The anatomy of a DQG certificate for thiirane (C₂H₄S) with C–S at 2.6 Å, (6e, 6o)

The model geometry is C2v, with these bond lengths in Å: C1–C2 1.48; each C–S 1.81; C1–H1, C1–H2, C2–H3, C2–H4 1.09. Angle: H1–C1–C2 118°. Dihedral: S–C1–C2–H3 −107°. From there C1–S and C2–S are set to 2.6 Å, with the other exactly given coordinates fixed. H is the Coulomb Hamiltonian of 6 electrons in the 6 natural orbitals of a ¹A₁ CASSCF/cc-pVDZ solution, with 13 inner orbitals (6 a₁, 1 a₂, 3 b₁, 3 b₂) kept full. This finite model is defined by its integrals in double precision, and its lower bounds say nothing about the continuum.

Orbitals (C2v labels; main atomic weights):
1 (a₁): σ(C1–C2); C 2p 78%, C 2s 19%
2 (b₂): on S; S 3p 84%, C 2p 14%
3 (a₁): σ(C–S); C 2p 66%, S 3p 30%
4 (b₂): mixed; C 2p 77%, S 3p 15%
5 (a₁): σ*(C–S); S 3p 69%, C 2p 28%
6 (b₂): σ*(C1–C2); C 2p 64%, C 2s 34%

The determinant Φ with occupations |222000⟩ lies at −475.4487 hartree. E is H's lowest singlet eigenvalue, in millihartree (mEh) from there, and −E will be called the correlation energy. Which spin and symmetry blocks of the D, Q and G conditions carry the lower bound, and which squares hold its slack?

Energy bounds are rounded outwards (lower ones down, upper ones up). The gaps and percentages that follow come from the printed numbers, except the channels' shares in Φ and Ψ, which are rounded to add up to 100%.

⟨H⟩ is linear in the one- and two-electron density matrices (the moments), so its minimum under conditions that every state obeys is a lower bound, here certified in interval arithmetic. The minimizing moments are called the optimum. With annihilators a, occupations n = a†a and their total N, ⟨B†B⟩ ≥ 0 for any linear combination B of monomials aa (D), a†a† (Q) or a†a (G). For aaa (T1) or a†aa (T2), the three-electron terms cancel in ⟨B†B + BB†⟩ ≥ 0. T2′ is ⟨B†B + CC†⟩ ≥ 0, where C is of type a†aa and B adds single annihilators to it. The moments are spin-invariant, and obey the sum rules ⟨X(N − 6)⟩ = ⟨XS_z⟩ = 0 for X = 1 or a†a. So the 6 electrons form 6 singlet and 9 triplet pairs, as do the 6 holes. The singlet operators are P(p,q) = (a_p↑a_q↓ + a_q↑a_p↓)/√2, P(p,p) = a_p↑a_p↓ and C(p,q) = (a†_p↑a_q↑ + a†_p↓a_q↓)/√2, and the triplets are represented by R(p,q) = a_p↑a_q↑ and M(p,q) = a†_p↑a_q↓. Each condition thus splits into a singlet and a triplet channel, which are matrices with a row for each operator.

Full CI (92 ¹A₁ functions) gives a state Ψ with the leading weights |222000⟩ 0.861, |211110⟩ 0.063, |220200⟩ 0.018, |220020⟩ 0.017, |202020⟩ 0.012, |202200⟩ 0.0074 and occupations 1.979, 1.882, 1.846, 0.136, 0.136, 0.021. Ψ proves E ≤ −97.110 and is numerically exact, so a lower bound's gap to that is its own slack. DQG gives E ≥ −110.41 in 0.1 s, a gap of 13.30 mEh, or 14% of the correlation energy.

The multipliers found write H − L = Σ w B†B, with L the bound and w ≥ 0 in mEh, up to the sum rules and the spin average. So in Φ the squares add up to −L = 110.41 mEh. These are the largest, with the leading terms of each normalized B (all such details are uncertified).
block | terms of B that annihilate Φ | its other terms | w | ⟨B†B⟩ in Φ | product
G singlet A₁ | 0.47 C(6,6) − 0.43 C(3,5) − 0.30 C(5,5) + … | 0.45 C(1,1) − 0.38 C(2,2) − 0.15 C(5,3) − 0.14 C(4,2) − 0.07 C(3,3) | 880 | 0.039 | 34.3
G singlet B₂ | 0.94 C(1,6) + 0.20 C(3,4) + … | 0.13 C(4,3) + 0.10 C(6,1) + 0.03 C(5,2) + … | 1039 | 0.027 | 28.1
G singlet A₁ | 0.47 C(3,5) + 0.43 C(1,3) + 0.37 C(2,4) + … | −0.28 C(3,3) + 0.27 C(1,1) + 0.17 C(5,3) + 0.16 C(4,2) + … | 223 | 0.052 | 11.6
D singlet A₁ | 0.64 P(4,4) + 0.63 P(6,6) + 0.23 P(5,5) + … | 0.17 P(3,3) + 0.09 P(2,2) + 0.06 P(1,1) + … | 169 | 0.039 | 6.59
That is 73% of the sum.

In Ψ they add up to the gap, and the bound would be exact if every B annihilated Ψ. These are the largest there.
block | terms of B that annihilate Φ | its other terms | w | ⟨B†B⟩ in Ψ | product
G singlet A₁ | 0.47 C(6,6) − 0.43 C(3,5) − 0.30 C(5,5) + … | 0.45 C(1,1) − 0.38 C(2,2) − 0.15 C(5,3) − 0.14 C(4,2) − 0.07 C(3,3) | 880 | 0.0029 | 2.55
G singlet A₁ | 0.47 C(3,5) + 0.43 C(1,3) + 0.37 C(2,4) + … | −0.28 C(3,3) + 0.27 C(1,1) + 0.17 C(5,3) + 0.16 C(4,2) + … | 223 | 0.0044 | 0.981
G triplet B₂ | 0.58 M(3,4) + 0.37 M(5,4) + 0.36 M(4,5) + … | −0.13 M(4,3) − 0.13 M(5,2) + … | 104 | 0.0080 | 0.832
G singlet B₂ | 0.55 C(5,4) + 0.48 C(3,4) + 0.43 C(3,2) + … | 0.08 C(4,3) + 0.05 C(6,1) + 0.02 C(5,2) + … | 68.7 | 0.011 | 0.756
That is 38% of the sum.

Each channel's share of those two sums, over all its squares before rounding, and the bound without it:
channel | rows | in Φ | in Ψ | E ≥ without it | factor on the gap
D singlet | 21 | 12% | 9% | −113.25 | ×1.21
D triplet | 15 | < 1% | 3% | −111.31 | ×1.07
Q singlet | 21 | 6% | 9% | −114.10 | ×1.28
Q triplet | 15 | < 1% | 2% | −110.43 | ×1.00
G singlet | 36 | 70% | 51% | −431 | ×25.1
G triplet | 36 | 12% | 26% | −114.39 | ×1.30

Without the G singlet, the optimum violates G, for example on orbitals 1 [σ(C1–C2)], 2 [on S], 3 [σ(C–S)] and 6 [σ*(C1–C2)]. Take B₁ = a†₁↑a₆↑ and B₂ = a†₃↑a₂↑.
rounded mean of | Ψ | optimum
B₁†B₁ = (1−n₁↑)n₆↑ = n₆↑ − n₁↑n₆↑ | 0.010 | 0.129
B₂†B₂ = n₂↑(1−n₃↑) = n₂↑ − n₂↑n₃↑ | 0.066 | 0.033
B₁†B₂ = a†₆↑a₁↑a†₃↑a₂↑ = −a†₃↑a†₆↑a₂↑a₁↑ | −0.002 | 0.100
In the last column the cross term's size exceeds the Cauchy–Schwarz limit √(0.129×0.033) = 0.065. For B = B₁ − B₂, ⟨B†B⟩ = 0.129 + 0.033 − 2×0.100 = −0.038, against 0.080 in Ψ.

Without the G triplet, the optimum violates G, for example on orbitals 4 [mixed] and 5 [σ*(C–S)]. Take B₁ = a†₄↑a₅↓ and B₂ = a†₅↑a₄↓.
rounded mean of | Ψ | optimum
B₁†B₁ = (1−n₄↑)n₅↓ = n₅↓ − n₄↑n₅↓ | 0.035 | 0.021
B₂†B₂ = n₄↓(1−n₅↑) = n₄↓ − n₄↓n₅↑ | 0.035 | 0.011
B₁†B₂ = a†₅↓a₄↑a†₅↑a₄↓ = −a†₅↑a†₅↓a₄↓a₄↑ | −0.027 | −0.032
In the last column the cross term's size exceeds the Cauchy–Schwarz limit √(0.021×0.011) = 0.015. For B = B₁ + B₂, ⟨B†B⟩ = 0.021 + 0.011 − 2×0.032 = −0.032, against 0.016 in Ψ.

Without the Q singlet, the optimum violates Q, for example on orbitals 3 [σ(C–S)], 4 [mixed] and 5 [σ*(C–S)]. Take B₁ = a†₅↑a†₅↓, B₂ = a†₄↑a†₄↓ and B₃ = a†₃↑a†₃↓.
rounded mean of | Ψ | optimum
B₁†B₁ = (1−n₅↑)(1−n₅↓) = 1 − n₅↑ − n₅↓ + n₅↑n₅↓ | 0.899 | 0.897
B₂†B₂ = (1−n₄↑)(1−n₄↓) = 1 − n₄↑ − n₄↓ + n₄↑n₄↓ | 0.896 | 0.890
B₃†B₃ = (1−n₃↑)(1−n₃↓) = 1 − n₃↑ − n₃↓ + n₃↑n₃↓ | 0.040 | 0.044
B₁†B₂ = a₅↓a₅↑a†₄↑a†₄↓ = a†₄↑a†₄↓a₅↓a₅↑ | 0.027 | 0.038
B₁†B₃ = a₅↓a₅↑a†₃↑a†₃↓ = a†₃↑a†₃↓a₅↓a₅↑ | −0.126 | −0.188
B₂†B₃ = a₄↓a₄↑a†₃↑a†₃↓ = a†₃↑a†₃↓a₄↓a₄↑ | −0.131 | −0.149
For B = B₁ + B₂ + 5B₃, the last column gives ⟨B†B⟩ = 0.897 + 0.890 + 25×0.044 + 2×0.038 − 10×0.188 − 10×0.149 = −0.407, against 0.279 in Ψ.

Without the D singlet, the optimum violates D, for example on orbitals 3 [σ(C–S)], 5 [σ*(C–S)] and 6 [σ*(C1–C2)]. Take B₁ = a₃↓a₃↑, B₂ = a₅↓a₅↑ and B₃ = a₆↓a₆↑.
rounded mean of | Ψ | optimum
B₁†B₁ = n₃↑n₃↓ | 0.887 | 0.900
B₂†B₂ = n₅↑n₅↓ | 0.034 | 0.055
B₃†B₃ = n₆↑n₆↓ | 0.007 | 0.009
B₁†B₂ = a†₃↑a†₃↓a₅↓a₅↑ | −0.126 | −0.191
B₁†B₃ = a†₃↑a†₃↓a₆↓a₆↑ | −0.009 | −0.050
B₂†B₃ = a†₅↑a†₅↓a₆↓a₆↑ | 0.002 | −0.017
For B = B₁ + 3B₂ + 3B₃, the last column gives ⟨B†B⟩ = 0.900 + 9×0.055 + 9×0.009 − 6×0.191 − 6×0.050 − 18×0.017 = −0.276, against 0.482 in Ψ.

Without the D triplet, the optimum violates D, for example on orbitals 1 [σ(C1–C2)] and 6 [σ*(C1–C2)]. For B = a₆↑a₁↑, B†B = n₁↑n₆↑ has the mean 0.001 in Ψ, but −0.002 in that optimum.

Dropping a single symmetry block of G gives these lower bounds, and factors on the gap.
symmetry | rows | singlet | triplet
A₁ | 18 | −334 (×17.8) | −111.28 (×1.07)
B₂ | 18 | −226.4 (×9.72) | −114.08 (×1.28)

Adding three-index channels to DQG, one at a time:
added | rows | E ≥ | gap closed | seconds
T1 doublet | 70 | −101.64 | 66% | 0.2
T1 quartet | 20 | −109.65 | 5.7% | 0.1
T2′ doublet | 222 | −98.007 | 93% | 0.5
T2′ quartet | 90 | −101.83 | 65% | 0.1
all four | 402 | −97.987 | 93% | 0.6